Stretching zero-point energy of 2-aminooxazole

Consider the 4 bonds to hydrogen of 2-aminooxazole (SMILES Nc1ncco1), leaving out all other motion: 1 is N–H (1.013 Å, a = 2.12 Å⁻¹); 2 is N–H (1.013 Å, a = 2.13 Å⁻¹); 3 is C–H (1.085 Å, a = 1.89 Å⁻¹); 4 is C–H (1.089 Å, a = 1.9 Å⁻¹). With Δrᵢ a bond's extension and aᵢ its Morse parameter, let xᵢ = aᵢΔrᵢ ∈ ℝ, pᵢ = −i∂/∂xᵢ and yᵢ = 1 − exp(−xᵢ). Wilson's kinetic matrix and B3LYP/def2-SVP force constants, rounded and without couplings under 0.4%, give symmetric matrices g and f. In cm⁻¹, H = p·gp + y·fy, with

p·gp = 80.6p₁² + 81.3p₂² + 64.8p₃² + 65.5p₄² − 4.6p₁p₂,
y·fy = 41600y₁² + 41000y₂² + 42000y₃² + 40400y₄² − 340y₁y₂.

Bound its lowest eigenvalue E. All claims are about this model, not about experiment.

Bounds, including any figure marked "at least", are rounded outwards (lower ones down, upper ones up); within lower bounds, ε and d·η/2 are rounded up, and the bonds' energies down, while the full N is shrunk slightly. The percentages below come from the printed numbers.

Uncoupled, each bond would be a Morse oscillator with energy √(gᵢᵢfᵢᵢ) − gᵢᵢ/4, in all 1810.9590 + 1805.4077 + 1633.5273 + 1610.3395 = 6860.2335. Since |2gᵢⱼpᵢpⱼ| ≤ ε(gᵢᵢpᵢ² + gⱼⱼpⱼ²) for ε = |gᵢⱼ|/√(gᵢᵢgⱼⱼ), and likewise for f, paying for the cross terms leaves the shares (0.971, 0.971, 1, 1) of the gᵢᵢ and (0.995, 0.995, 1, 1) of the fᵢᵢ. So E ≥ 1780.28 + 1774.82 + 1633.52 + 1610.33 = 6798.95, and with one quantum in bond 4 the next level is at least 9921.38.

Completing a square with any vector field F(x) gives p·gp ≥ div F − F·g⁻¹F. Take F = N(y − η) for a matrix N with diagonal d, so that div F = Σdᵢ(1 − yᵢ), and put η = f⁻¹d/2. What remains is a quadratic form, and

E ≥ tr N − d·η/2 whenever f − Nᵀg⁻¹N ⪰ 0.

For N = diag(1801.2, 1795.8, 1649.7, 1626.7) that matrix has the pivots 1320, 4.11, 1.39, 0.719, and E ≥ 6873.4 − 71.90. The choice N = √(gf) makes the matrix vanish. Its trace is half the sum of the harmonic frequencies 3253.4, 3299.5, 3596.8, 3716.3, which before their rounding is at least 6933.0134. It has d = (1830.97, 1825.60, 1649.73, 1626.71) and η = (0.0221, 0.0224, 0.0196, 0.0201), whose unrounded values give d·η/2 ≤ 73.2113. A rounded version that passes the test exactly is N = [1830.97, −29.54, 0, 0; −29.95, 1825.59, 0, 0; 0, 0, 1649.72, 0; 0, 0, 0, 1626.71], which gives 6859.779.

From above, take the product of exp(−bᵢ(1 − mᵢ)xᵢ + bᵢyᵢ), with b = (22.72, 22.46, 25.46, 24.84) and means ⟨y⟩ = m = (0.0221, 0.0224, 0.0196, 0.0201). Its energy is 3393.823 (kinetic) + 3393.065 (variances) + 73.178 (m·fm). Ritz's method multiplies it by polynomials in y. Each distance below is to the best opposite bound, 6859.804187 or 6859.804188, relative to the anharmonic correction 73.2113.

method | bound | distance | time
N diagonal | ≥ 6801.50 | 80% | 20 ms
N on bonds that meet (6 entries) | ≥ 6859.8021 | 0.0029% | 30 ms
N full (16 entries) | ≥ 6859.8021 | 0.0029% | 4 ms
degree 0 (1 function) | ≤ 6860.07 | 0.36% | 30 ms
degree 2 (15 functions) | ≤ 6859.8081 | 0.0053% | 30 ms
degree 4 (70 functions) | ≤ 6859.804191 | 5.5×10⁻⁶% | 30 ms
degree 6 (210 functions) | ≤ 6859.804188 | 1.4×10⁻⁶% | 40 ms

Temple's inequality, with the variance 0.0003324 at degree 6 and the next level's bound 9921.38, gives E ≥ 6859.804187. That beats the full N. So 6859.804187 ≤ E ≤ 6859.804188 for 2-aminooxazole, and the uncoupled value is too high by at least 0.42.

Forcing some entries of N to zero, and maximizing its trace again, shows what the 5 kinds of pair with the largest |NᵢⱼNⱼᵢ| are worth; the loss is the fall in the lower bound. Couplings are relative to the geometric mean of the diagonal, and the correlation of the y's is the Ritz state's.

pairs | bonds | in g | in f | correlation | loss
(1,2) | N–H, N–H | −0.028 | −0.004 | −0.012 | 58
(1,3) | N–H, C–H | 0 | 0 | 0.000 | <0.3
(1,4) | N–H, C–H | 0 | 0 | 0.000 | <0.3
(2,3) | N–H, C–H | 0 | 0 | 0.000 | <0.3
(2,4) | N–H, C–H | 0 | 0 | 0.000 | <0.3

For other masses, recalculate the full N, and the Ritz value at degree 6 with b and m adapted to the new g. A deuteron on bond 1 makes g₁₁ = 43.04 and 6376.0162 ≤ E ≤ 6376.0192. A deuteron on bond 2 makes g₂₂ = 43.39 and 6377.1856 ≤ E ≤ 6377.1886. A deuteron on bond 3 makes g₃₃ = 34.95 and 6429.1066 ≤ E ≤ 6429.1087. A deuteron on bond 4 makes g₄₄ = 35.33 and 6435.3402 ≤ E ≤ 6435.3423. In this model deuterium therefore prefers bond 1 (N–H), by at least 1.1 cm⁻¹.

Gaps and ratios use the printed bounds unless stated. Intermediate decimals and uncertified values are each rounded from full precision. The final lower bound is from Temple's inequality. The rounded N that is printed proves less.